Certifying the spin gap of a hexagonal bipyramid in the extended Hubbard model

The eight sites have one orbital each, and the 18 bonds are 1–2–…–7, 1–6, 1–7, 1–8, 2–7, 2–8, 3–7, 3–8, 4–7, 4–8, 5–7, 5–8 and 6–8. The Hamiltonian is H = −t Σ hᵢⱼ + U Σ nᵢ↑nᵢ↓ + V Σ (nᵢ − 1)(nⱼ − 1), where hᵢⱼ = Σσ (c†ᵢσ cⱼσ + h.c.) hops along a bond. Here t = 1, U = 6 and V = 3 on the bonds, so energies are in units of t.

For nine electrons in this finite lattice model, E(S) is the lowest energy with total spin S. Which spin lies lowest, and by how much?

Bounds are rounded outwards (lower ones down, upper ones up). Gaps and percentages come from the rounded numbers.

The one-electron levels are −4.606, −1 (twice), 0, 1 (twice), 2 and 2.606, so nine free electrons leave an open shell, with one in the two orbitals at 1. That level is spanned by |1⟩ − |2⟩ + |4⟩ − |5⟩ and |1⟩ − |3⟩ + |4⟩ − |6⟩.

S | multiplets | free electrons | E(S) ≤ (numerical eigenvector)
1/2 | 2,352 | −12.21 | −4.8664
3/2 | 1,344 | −11.21 | −4.8322
5/2 | 216 | −8.21 | −0.9501
7/2 | 8 | −4.61 | 1.3945

The trial states suggest Δ = E(3/2) − E(1/2) ≈ 0.0342, but a positive lower bound on Δ needs a lower bound on E(3/2) above −4.8664. We minimize ⟨H⟩ over moments for which ⟨A†B⟩ is a positive semidefinite matrix, and verify the dual solution in interval arithmetic. The sector enters as ⟨A†Z⟩ = 0 for Z = Σnᵢ − 9 and the total Sᶻ − S and S⁺, which annihilate a multiplet's top state. Moments are averaged over the 24 permutations of the sites that preserve H. Rung 0 draws A and B from 1, cᵢσ, nᵢ, nᵢ↑nᵢ↓, cᵢ↑cᵢ↓ and the spins Sᵢ, and each later rung adds a family, all together with adjoints, spin-rotated images and i ↔ j.

rung | added | moments | seconds | E(1/2) ≥ | E(3/2) ≥ | Δ ≥ | Δ ≤
0 | – | 59 and 59 | 0.08 | −9.5499 | −8.6056 | −3.7392 | 4.7177
1 | nᵢ↓cᵢ↑ on the 8 sites | 81 and 81 | 0.1 | −9.1668 | −8.4038 | −3.5374 | 4.3346
2 | c†c and cc on all 28 pairs (the D, Q and G conditions) | 289 and 289 | 1.2 | −5.3392 | −4.8886 | −0.0222 | 0.5070
3 | Sᶻᵢcⱼ↑ + S⁻ᵢcⱼ↓ on the 18 bonds | 382 and 382 | 1.6 | −5.3370 | −4.8880 | −0.0216 | 0.5048
4 | nᵢcⱼ↑ on the 18 bonds | 550 and 550 | 3.8 | −5.2573 | −4.8712 | −0.0048 | 0.4251
5 | c†ⱼ↓cᵢ↑cᵢ↓ on the 18 bonds | 765 and 765 | 6.8 | −5.2325 | −4.8701 | −0.0037 | 0.4003
6 | Sᶻᵢcₖ↑ + S⁻ᵢcₖ↓ on the 10 pairs i, k two bonds apart | 928 and 928 | 8.4 | −5.1956 | −4.8595 | 0.0069 | 0.3634

Rung 6 is the first to prove Δ > 0, and the last bracket is 1042% as wide as the expected gap. For the other spins, rung 2 without the condition on S⁺ gives E(S) ≥ −1.0588 for all S ≥ 5/2. So the ground state is a doublet, and these bounds put every other spin at least 0.0069 higher. Here the sectors are small enough for verified Cholesky factorizations of H − E. With the numerical eigenvectors they give −4.8665 ≤ E(1/2) ≤ −4.8664 and −4.8323 ≤ E(3/2) ≤ −4.8322, so 0.0341 ≤ Δ ≤ 0.0343. The differences of each rung's two lower bounds, 0.7630, 0.4506, 0.4490, 0.3861, 0.3624 and 0.3361 from rung 1 on, are only estimates. At rung 6, a rotation-invariant mixture with only ⟨S²⟩ ≥ 15/4 has 430 moments and gives E(3/2) ≥ −4.9694, a loss of 0.1099. Keeping Sᶻ = 3/2 but dropping the condition on S⁺ gives −4.8598, a loss of 0.0003.

Some uncertified moments at rung 6, beside the symmetry-averaged trial states', are:

moment | S = 1/2, optimum | S = 1/2, trial | S = 3/2, optimum | S = 3/2, trial
⟨Sᶻ₁⟩ | 0.084 | 0.084 | 0.250 | 0.251
⟨Sᶻ₇⟩ | −0.002 | −0.001 | −0.001 | −0.002
⟨h₁₂⟩ | 0.574 | 0.562 | 0.496 | 0.500
⟨h₁₇⟩ | 0.401 | 0.396 | 0.398 | 0.397
electrons per orbital at −1.000 | 1.882 | 1.884 | 1.909 | 1.912
electrons per orbital at 0.000 | 0.094 | 0.002 | 0.007 | 0.002
electrons per orbital at 1.000 | 1.292 | 1.351 | 1.085 | 1.085
electrons per orbital at 2.000 | 0.536 | 0.544 | 1.024 | 1.023
electrons per orbital at 2.606 | 0.162 | 0.137 | 0.135 | 0.134

For other values of V the first rungs give these lower bounds on Δ.

V | E(1/2) ≤ | E(3/2) ≤ | difference | rung 1 | rung 2 | rung 3 | rung 4 | rung 5 | rung 6
0 | −0.439 | −0.176 | 0.263 | −1.533 | −0.402 | −0.273 | −0.252 | −0.218 | −0.149
0.75 | −0.769 | −0.550 | 0.219 | −2.117 | −0.358 | −0.274 | −0.225 | −0.194 | −0.134
1.5 | −1.261 | −1.075 | 0.186 | −2.788 | −0.288 | −0.255 | −0.186 | −0.164 | −0.123
6 | −20.401 | −20.433 | −0.032 | −4.014 | −0.109 | −0.109 | −0.104 | −0.104 | −0.096